Boundary terms in a cluster bound for the spinless t–V model on a chain with pentagons and five sites per cell at n = 2/5

Spinless fermions move on an infinite one-dimensional lattice with sites A, B, C, D and E in each cell. Each cell's bonds, with the far end's cell offset in brackets, are of four types:
  α: A–B
  β: B–D, B–E
  γ: C–E, C–D(1)
  δ: D–D(1), E–E(1)
Coordination numbers are 1 for A, 3 for B, 2 for C, and 4 for D and E.

  H = Σ_bonds [−t T_ij + V n_i n_j],

with T_ij = c†_i c_j + h.c. and n_i = c†_i c_i. Here t = 1 and V = −0.5. There are n = 2/5 fermions per site, or 2 per cell, and e is the ground-state energy per site.

Take the cluster C0 E0 A1 B1 C1 D1 E1, with sites numbered 1 to 7 in that order. Sites are named by position, so B1 is site B of cell 1. Which equalities between the means of equivalent operators raise its lower bound on e most, starting from equal weights?

Bounds are rounded outwards (lower ones down, upper ones up). Gaps and percentages come from the printed numbers.

Averaging a ground state over the lattice's symmetries keeps its energy and gives equivalent terms equal means. The equivalent sites are D ~ E. So if a cluster operator h has the same total coefficient, for each type of term, as one cell of H − μ Σ n_i, then 5e − 2μ = ⟨h⟩, which is at least the lowest level λ of h over all sectors of particle number. Each bound has its own best μ, and a cluster's means refer to a mixture of the lowest states of h with the right density. The cluster has the bonds α 34, β 46 47, γ 12 16 57, δ 27. Equal weights give
  h = −(T_34 + T_46 + T_47) − (2/3)(T_12 + T_16 + T_57) − 2 T_27 − 0.5(n_3 n_4 + n_4 n_6 + n_4 n_7) − (1/3)(n_1 n_2 + n_1 n_6 + n_5 n_7) − n_2 n_7 − μ[(n_3 + n_4) + 0.5(n_1 + n_5) + (2/3)(n_2 + n_6 + n_7)],
and e ≥ −0.9158 at μ ≈ −1.41. The largest sector has 35 states. Some of the means that should agree are (uncertified)
  T_46 0.664, T_47 0.358;
  n_4 n_6 0.131, n_4 n_7 0.241;
  T_12 0.442, T_16 0.597, T_57 0.394;
  n_1 n_2 0.240, n_1 n_6 0.180, n_5 n_7 0.024;
  n_1 0.542, n_5 0.110;
  n_2 0.513, n_6 0.477, n_7 0.540.

Upper bounds come from trial states. Uncorrelated sites, filled at random, have energy −0.112. A Hartree–Fock state with about equal densities on equivalent sites gives e ≤ −0.7673. Matrix-product states of bond dimension 16 and 40 give e ≤ −0.7690 and −0.7700. A gap is the distance from a lower bound to −0.7700, relative to the energy −0.112 + 0.7700 = 0.6580 gained over the uncorrelated sites.

If operators F and G are equivalent in the lattice, a multiple of F − G may be added to h, and the best one forces ⟨F⟩ = ⟨G⟩. For the five types of operator whose means disagree most, among simple ones on up to three orbitals, imposing just the most violated relation gives
  n_1 − n_5, with mean 0.432: e ≥ −0.9011;
  n_1 T_46 − n_5 T_47, with mean 0.376: e ≥ −0.8889;
  T_46 − T_47, with mean 0.306: e ≥ −0.9055;
  n_7 T_45 − n_6 T_14, with mean 0.262: e ≥ −0.9028;
  T_35 − T_13, with mean 0.243: e ≥ −0.9112.
Each step below makes such trials and keeps the best, reoptimizing all coefficients. An arrow is a translation, and ~ another symmetry.
step | F | G | their sites | ⟨F⟩, ⟨G⟩ before | both after | lower bound | its rise as a share of the starting gap
1 | n_1 T_46 | n_5 T_47 | C0 B1 D1 ~ C1 B1 E1 | 0.387, 0.011 | 0.136 | −0.8889 | 18%
2 | n_6 T_17 | n_7 T_56 | D1 C0 E1 ~ E1 C1 D1 | 0.041, −0.259 | −0.004 | −0.8773 | 8.0%
3 | T_46 | T_47 | B1 D1 ~ B1 E1 | 0.600, 0.353 | 0.448 | −0.8695 | 5.3%
4 | n_7 T_16 | n_6 T_57 | E1 C0 D1 ~ D1 C1 E1 | 0.383, 0.155 | 0.175 | −0.8621 | 5.1%
5 | n_7 T_36 | n_6 T_37 | E1 A1 D1 ~ D1 A1 E1 | 0.162, 0.038 | 0.084 | −0.8578 | 2.9%
6 | T_17 | T_56 | C0 E1 ~ C1 D1 | 0.028, −0.039 | 0.003 | −0.8567 | 0.8%
7 | n_1 T_56 | n_5 T_17 | C0 C1 D1 ~ C1 C0 E1 | 0.051, −0.002 | 0.004 | −0.8556 | 0.8%
8 | n_1 T_47 | n_5 T_46 | C0 B1 E1 ~ C1 B1 D1 | 0.138, 0.070 | 0.119 | −0.8539 | 1.2%
9 | n_2 T_16 | n_6 T_12 | E0 C0 D1 ~ D1 C0 E0 | 0.248, 0.193 | 0.232 | −0.8533 | 0.4%

At step 3 the largest mismatch, 0.254 between T_16 and T_12, would have gained 0.0029, against 0.0078 for the one kept. Steps 1, 2, 4, 5, 6, 7, 8 and 9 bring in operators that h did not contain. Rounded to three decimals, the final certificate, at μ = −1.28, adds to h
  0.534(n_1 T_46 − n_5 T_47) + 0.092(n_6 T_17 − n_7 T_56) + 0.311(T_46 − T_47) + 0.238(n_7 T_16 − n_6 T_57) + 0.283(n_7 T_36 − n_6 T_37) + 0.202(T_17 − T_56) + 0.203(n_1 T_56 − n_5 T_17) + 0.189(n_1 T_47 − n_5 T_46) + 0.114(n_2 T_16 − n_6 T_12).
With 0, 1, 2, … fermions the lowest levels are about 0.00, −1.707, −1.706, −1.706, −1.706, −0.91, 0.59, 2.90. The proved minimum gives e ≥ [−1.7070 − 1.28 × 2]/5 = −0.8534. A separate certificate, not shown, has less rounded coefficients, and its own minimum over all particle numbers gives −0.8533.

Optimizing the weights of H's terms imposes 9 relations and gives −0.8779. Whole families add to that:
family | more relations | lower bound | share of that gap closed
+ n_k T_ij | 29 | −0.8492 | 27%
+ T_ij | 4 | −0.8496 | 26%
+ n_k n_i n_j | 8 | −0.8674 | 10%
+ n_i n_j | 4 | −0.8709 | 6.5%
+ the families on up to two orbitals together | 8 | −0.8491 | 27%
+ the families on up to three orbitals together | 45 | −0.8484 | 27%
The single families' largest mismatches at the optimized weights are n_4 T_17 0.049 against n_4 T_56 −0.311; T_17 0.042 against T_56 −0.596; n_1 n_4 n_7 0.051 against n_4 n_5 n_6 0.004; n_1 n_7 0.146 against n_5 n_6 0.068.
The last row took 0.5 s from a warm start, and the nine chosen relations reach 93% of its gain over their starting point.

The gap 0.0784 of the best bound splits among the terms of H by the difference of their uncertified means:
term | coefficient per site | mean in the bound | in the best trial state | part of the gap
T_ij on α bonds | −0.2 | 0.647 | 0.418 | 0.046
n_i n_j on α bonds | −0.1 | 0.016 | 0.004 | 0.001
T_ij on β bonds | −0.4 | 0.494 | 0.499 | −0.002
n_i n_j on β bonds | −0.2 | 0.223 | 0.163 | 0.012
T_ij on γ bonds | −0.4 | 0.349 | 0.563 | −0.086
n_i n_j on γ bonds | −0.2 | 0.088 | 0.149 | −0.012
T_ij on δ bonds | −0.4 | 0.731 | 0.369 | 0.145
n_i n_j on δ bonds | −0.2 | 0.127 | 0.256 | −0.026

Result: −0.8484 ≤ e ≤ −0.7700, a gap of 12%. The lower bound comes from adding the families on up to three orbitals together, by a separate certificate that is not shown.